Barta's bound for the XY model on an 11-site fragment of the face-centred cubic lattice

For 11 spins 1/2, H = Σ (−SᵢˣSⱼˣ − SᵢʸSⱼʸ) over 24 bonds: the path 1–2–…–5, 1–6, 1–7, 2–6, 2–7, 2–9, 3–7, 3–8, 3–9, 3–10, 4–8, 4–10, 4–11, 5–10, 5–11, 6–7, 7–8, 7–9, 8–10, 9–10, 10–11. Bound the lowest energy E with total Sᶻ = 1/2, and the step from E to the lowest energy with Sᶻ = 3/2.

Bounds are rounded outwards (lower ones down, upper ones up) unless marked “about”, and the stars' minima are rounded down. Errors and the step's range come from the printed bounds.

Every exchange element is −1/2, though the graph has odd loops, so E ≥ min Hψ/ψ for any ψ > 0 on the 462 configurations with 5 spins down. If a counts antiparallel bonds, ψ = 1 has Hψ/ψ = −0.5a. As a is at most 17 and averages 24×2×5×6/(11×10) = 144/11, −8.5 ≤ E ≤ −6.545.

Take ψ = tᵃ with t = 1.11. Exchanging an antiparallel bond's spins adds −½t^(the change in a) to the diagonal energy. The worst configuration at each a:
a | configurations | down spins of the worst | Hψ/ψ
17 | 4 | {1,2,4,7,10} | −½(1 + 2t⁻¹ + 6t⁻² + 5t⁻³ + 3t⁻⁴) ≥ −6.652
16 | 19 | {1,3,5,7,10} | −½(4 + 6t⁻¹ + 6t⁻²) ≥ −7.138
15 | 82 | {2,3,4,5,7} | −½(t² + 2t + 6 + 4t⁻¹ + 2t⁻²) ≥ −7.340
14 | 115 | {1…5} | −½(6t + 8) ≥ −7.330
13 | 100 | {1,4,6,8,10} | −½(5t² + 3t + 3 + 2t⁻¹) ≥ −7.147
12 | 61 | {2,3,5,7,9} | −½(t⁴ + t³ + 5t² + 2t + 2 + t⁻¹) ≥ −7.084
11 | 38 | {1,5,6,7,8} | −½(2t⁴ + 4t² + 3t + 2) ≥ −6.648
10 | 23 | {3,7,8,9,10} | −½(8t³ + 2t) ≥ −6.581
9 | 6 | {2,3,7,8,9} | −½(t⁵ + 2t⁴ + 3t³ + 3t²) ≥ −6.261
8 | 8 | {1,2,3,7,9} | −½(t⁶ + t⁵ + 2t⁴ + 2t² + t + 1) ≥ −5.583
7 | 4 | {1,2,6,7,8} | −½(3t⁴ + 3t³ + 1) ≥ −4.829
5 | 2 | {1,2,6,7,9} | −½(2t⁶ + t⁵ + t⁴ + t²) ≥ −4.089
So E ≥ −7.340. Raising t worsens the row a = 14, and lowering it a = 15. Numerically, those values of a hold 31% and 28% of the true state's weight.

For comparison, a star of d bonds with Sᶻ = m has its lowest level at −Δ/4 − ½√((d+1)²/4 + (Δ² − 1)m²) if |m| ≤ (d − 1)/2, where Δ = 0 is the zz coupling. Its polarized states, at Δd/4, lie higher. H is half the sum of the stars of 3, 4, 5 and 6 bonds around every site, with the minima −4/4, −½√(2.5² − 1×0.5²), −6/4 and −½√(3.5² − 1×0.5²), so E ≥ ½(−4×1 − 2×1.225 − 2×1.5 − 3×1.733) = −7.3245.

The eigenvector certifies −6.84480 ≤ E ≤ −6.84479. Barta's and Rayleigh's bounds, each optimized, with parameters counted after symmetry and errors relative to that upper end:
  tᵃ (1 parameter): −7.338 (7.2%) and −6.782 (0.92%)
  a factor per bond and site (14 parameters): −7.028 (2.7%) and −6.8353 (0.14%)
  + pairs at distance 2 (20 parameters): −6.890 (0.66%) and −6.84447 (0.0047%)
  + all pairs (20 parameters): −6.890 (0.66%) and −6.84447 (0.0047%)
Rayleigh's best t is about 1.155, and at its unrounded value Barta's bound is about −7.6.

With 4 spins down, such functions give [−6.451, −6.40803]. So by them alone the step lies between −6.451 + 6.84447 = 0.39347 and −6.40803 + 6.89 = 0.48197. That sector's eigenvector certifies [−6.40841, −6.40840], and the two eigenvectors narrow the difference to [0.43638, 0.4364].